Lattice gas on the hcp lattice, with a hard core, V₃, V₄ and V₄′

The infinite hcp lattice consists of the integer points (x, y, z) with x − y ≡ 0 mod 3 for even z and x − y ≡ 1 mod 3 for odd z, with metric R² = x² + xy + y² + 2z². Each site has an occupation n = 0 or 1, and H = Σ V nᵢnⱼ, counting each pair once, with couplings labelled by symmetry class. No two particles may form a pair of class 1, 1′ or 2.

class | R² | example | pairs per site
1 | 3 | (0,0,0) to (1,1,0), Δz = 0 | 3
1′ | 3 | (0,0,0) to (1,0,1), Δz = ±1 | 3
2 | 6 | (0,0,0) to (0,2,1) | 3
3 | 8 | (0,0,0) to (0,0,2) | 1
4 | 9 | (0,0,0) to (2,1,1), Δz = ±1 | 6
4′ | 9 | (0,0,0) to (3,0,0), Δz = 0 | 3

Bound the least energy per site E₀ at each density θ from 0 to close packing, for (V₃, V₄, V₄′) = (−8, 5, 3), (−2, 1, 2), (5, 4, 5), (5, 3, 5) and (2, −1, 2).

With spatial averages θ = ⟨n⟩ and P = ⟨nᵢnⱼ⟩, the energy per site is E = V₃P₃ + 6V₄P₄ + 3V₄′P₄′. An inequality that holds in every state of a small cluster can be averaged over all the cluster's symmetry images. That makes it a linear constraint on these moments in any configuration, periodic or not. Below, a, b, c, … are the values on a cluster's sites, in order, and brackets give the classes of their pairs. Coexisting domains of two structures attain the chord between their points (θ, E). Kanamori's method proves a chord to be E₀ by writing E minus the chord as a sum of nonnegative terms.

For (−8, 5, 3), E = −8P₃ + 30P₄ + 9P₄′. A search of periodic cells suggests these structures, with moments (θ, P₃, P₄, P₄′):
I: the empty lattice; (0, 0, 0, 0); E = 0
II: particles only at (0,0,0), with periods (0,0,2), (2,2,0), (−2,4,0) (8-site cell, space group P-6m2); (1/8, 1/8, 0, 0); E = −1
III: particles only where 2x + 3z ≡ 0 mod 6 (6-site cell, space group P-62m); (1/6, 1/6, 0, 1/6); E = 1/6

On the pair a (0,0,0), b (0,0,2) [in class 3], L₁ = ⟨b(1−a)⟩ = θ − P₃ ≥ 0.
Chord I–II is exact, as E + 8θ = 8L₁ + 30P₄ + 9P₄′ ≥ 0.
On the 8-site cluster a (0,0,0), b (1,1,0), c (−1,2,0), d (0,3,0), e (1,0,1), f (−1,1,1), g (2,1,1), k (0,2,1) [ab, ac, ae, af, ak, bc, bd, be, bf, bg, bk, cd, ce, cf, ck, dg, dk, ef, eg, ek, fk, gk excluded; ag, cg, de, df in class 4; ad, fg in 4′], the integer N = a+b+c+d+e+f+g+k has ⟨N⟩ = 8θ and ⟨N²⟩ = 8θ + 8P₄ + 4P₄′, so (N−1)(N−2) ≥ 0 gives L₂ = 1 − 8θ + 4P₄ + 2P₄′ ≥ 0.
Chord II–III is exact, as E − (28θ − 9/2) = 8L₁ + (9/2)L₂ + 12P₄ ≥ 0.
On the regular octahedron a (0,0,0), b (1,1,0), c (−1,2,0), d (1,0,1), e (−1,1,1), f (0,2,1) [all pairs excluded], only one particle fits, so L₃ = 1 − 6θ ≥ 0.
Also 1/6 − θ = (1/6)L₃, so III is close-packed.

So at chemical potential μ the ground state has θ = 1/8 for −8 < μ < 28. A linear program at fixed θ also bounds E₀, starting from the range that the one-site moment leaves each term alone (Fréchet's inequalities). The table gives its bound at the θ of II and III as larger clusters are admitted, and the worst gap there, relative to |E| = 1 of II.

θ | 1/8 | 1/6 | gap
each term alone (Fréchet) | −1 | −4/3 | 150%
plus L on ≤ 6 sites | −1 | −4/3 | 150%
plus L on ≤ 8 sites | −1 | 1/6 | 0

For (−2, 1, 2), E = −2P₃ + 6P₄ + 6P₄′. The candidates are:
I: θ = 0, E = 0
II: θ = 1/8, E = −1/4
IV: particles only where 4x − y ≡ 0, 7 mod 18 (12-site cell, space group P2₁/m); (1/6, 1/6, 1/12, 0); E = 1/6

Chord I–II is exact, as E + 2θ = 2L₁ + 6P₄ + 6P₄′ ≥ 0.
Chord II–IV is exact, as E − (10θ − 3/2) = 2L₁ + (3/2)L₂ + 3P₄′ ≥ 0.
So θ = 1/8 for −2 < μ < 10.

For (5, 4, 5), E = 5P₃ + 24P₄ + 15P₄′. The candidates are:
I: θ = 0, E = 0
V: particles only at (0,0,0), with periods (1,1,2), (1,1,−2), (−2,4,0) (8-site cell, space group Fmm2); (1/8, 0, 0, 0); E = 0
VI: particles only where 4x + 3z ≡ 1, 3 mod 12 (12-site cell, space group P-62c); (1/6, 0, 0, 1/6); E = 5/2

Chord I–V is exact, as E = 5P₃ + 24P₄ + 15P₄′ ≥ 0.
On a (1,0,−1), b (2,1,−1), c (0,2,−1), d (1,3,−1), e (0,0,0), f (3,0,0), g (1,1,0), k (−1,2,0), l (2,2,0), m (0,3,0), o (1,0,1), p (2,1,1), r (0,2,1), s (1,3,1), add these lines, whose means follow the arrows:
  e − (a + o) − 2(b + c + f + p + r) − 3(d + k + s) − 4(g + l + m) → −32θ
  2ds + bp → 3P₃
  2(dk + ks) + al + am + bk + cf + df + fr + fs + kp + lo + mo − (be + ep) → 12P₄
  3kl + 2(ad + fm + os) − ef → 8P₄′
  bs + cs + dp + dr − (ap + ar + bo + co) → 0, in a further class 5, with R² = 11
  fk − el → 0, in a further class 6, with R² = 12
Over 85 allowed states the least sum is −4, so L₄ = 4 − 32θ + 3P₃ + 12P₄ + 8P₄′ ≥ 0.
Chord V–VI is exact, as E − (60θ − 15/2) = (5/6)L₂ + (5/3)L₄ + (2/3)P₄ ≥ 0.
So θ = 1/8 for 0 < μ < 60. At θ = 1/6 the linear program's bound, with Fréchet's inequalities always kept, drops from 5/2 to 115/48 without L₂ and 2 without L₄. No other single L matters there.

For (5, 3, 5), E = 5P₃ + 18P₄ + 15P₄′. The candidates are:
I: θ = 0, E = 0
V: θ = 1/8, E = 0
IV: θ = 1/6, E = 7/3

Chord I–V is exact, as E = 5P₃ + 18P₄ + 15P₄′ ≥ 0.
On a (2,−1,0), b (0,0,0), c (−2,1,0), d (1,1,0), e (−1,2,0), f (0,3,0), g (0,−1,1), k (1,0,1), l (−1,1,1), m (2,1,1), o (0,2,1), p (−2,3,1), r (0,0,2), s (1,1,2), t (−1,2,2), add:
  −(g + m + p + r + s + t) − 3(b + d + e + k + l + o) → −24θ
  br + ds + et → 3P₃
  bm + bp + dg + dp + eg + em → 6P₄
  ae + bf + cd + go + kp + lm → 6P₄′
  bs + bt + dr + dt + er + es − (ar + as + cr + ct + fs + ft) → 0, in class 5
Over 120 allowed states the least sum is −3, so L₅ = 1 − 8θ + P₃ + 2P₄ + 2P₄′ ≥ 0.
Chord V–IV is exact, as E − (56θ − 7) = 2L₂ + 5L₅ + P₄′ ≥ 0.
So θ = 1/8 for 0 < μ < 56. At θ = 1/6 the linear program's bound drops from 7/3 to 53/24 without L₂ and 2 without L₅. No other single L matters there.

For (2, −1, 2), E = 2P₃ − 6P₄ + 6P₄′. The candidates are:
I: θ = 0, E = 0
VII: particles only where 5x + y − 3z ≡ 0, 14 mod 24 (16-site cell, space group C2/c); (1/8, 0, 1/24, 0); E = −1/4
IV: θ = 1/6, E = −1/6

On a (0,0,0), b (1,1,0), c (−1,2,0), d (0,3,0), e (1,0,1), f (−1,1,1), g (2,1,1), k (−2,3,1), l (0,0,2), m (1,1,2), o (−1,2,2), p (0,3,2), add:
  d + g + k + p → 4θ
  2al + bm + co → 4P₃
  −(ag + ak + bk + cg + de + df + ep + fp + gl + go + kl + km) → −12P₄
  −(ad + ek + fg + lp) → −4P₄′
  am + ao + bl + cl − (bp + cp + dm + do) → 0, in class 5
Over 68 allowed states the least sum is 0, so L₆ = θ + P₃ − 3P₄ − P₄′ ≥ 0.
Chord I–VII is exact, as E + 2θ = 2L₆ + 8P₄′ ≥ 0.
On a (1,0,−1), b (2,1,−1), c (0,2,−1), d (2,−1,0), e (0,0,0), f (3,0,0), g (1,1,0), k (−1,2,0), l (2,2,0), m (0,3,0), o (3,−1,1), p (1,0,1), r (−1,1,1), s (2,1,1), t (0,2,1), u (1,3,1), v (2,−1,2), w (0,0,2), β (3,0,2), γ (1,1,2), ζ (−1,2,2), η (2,2,2), κ (0,3,2), ξ (1,0,3), π (2,1,3), ρ (0,2,3), add:
  −2(o + p + r + s + t + u) − 6(g + γ) → −24θ
  6gγ + 2(dv + ew + fβ + kζ + lη + mκ) + ap + bs + ct + pξ + sπ + tρ → 24P₃
  −(al + am + be + bk + cd + cf + vρ + wπ + βρ + ζπ + ηξ + κξ) − 2(dr + eo + fu + ku + lo + mr + ow + oη + rv + rκ + uβ + uζ) − 3(dt + es + ft + ks + lp + mp + pη + pκ + sw + sζ + tv + tβ) → −72P₄
  −2(ot + pu + rs) → −6P₄′
  2(dβ + eζ + fv + kw + lκ + mη) + ao + ar + bo + bu + cr + cu + dγ + eγ + fγ + gv + gw + gβ + gζ + gη + gκ + kγ + lγ + mγ + oξ + oπ + rξ + rρ + uπ + uρ − (as + at + bp + bt + cp + cs + pπ + pρ + sξ + sρ + tξ + tπ) − 4(dw + ev + fη + kκ + lβ + mζ) → 0, in class 5
Over 1,907 allowed states the least sum is −6, so L₇ = 1 − 4θ + 4P₃ − 12P₄ − P₄′ ≥ 0.
Chord VII–IV is exact, as E − (2θ − 1/2) = (1/2)L₇ + (13/2)P₄′ ≥ 0.
So θ = 1/8 for −2 < μ < 2.

The searches whose results were kept took 1 s, with candidate clusters and inequalities already listed.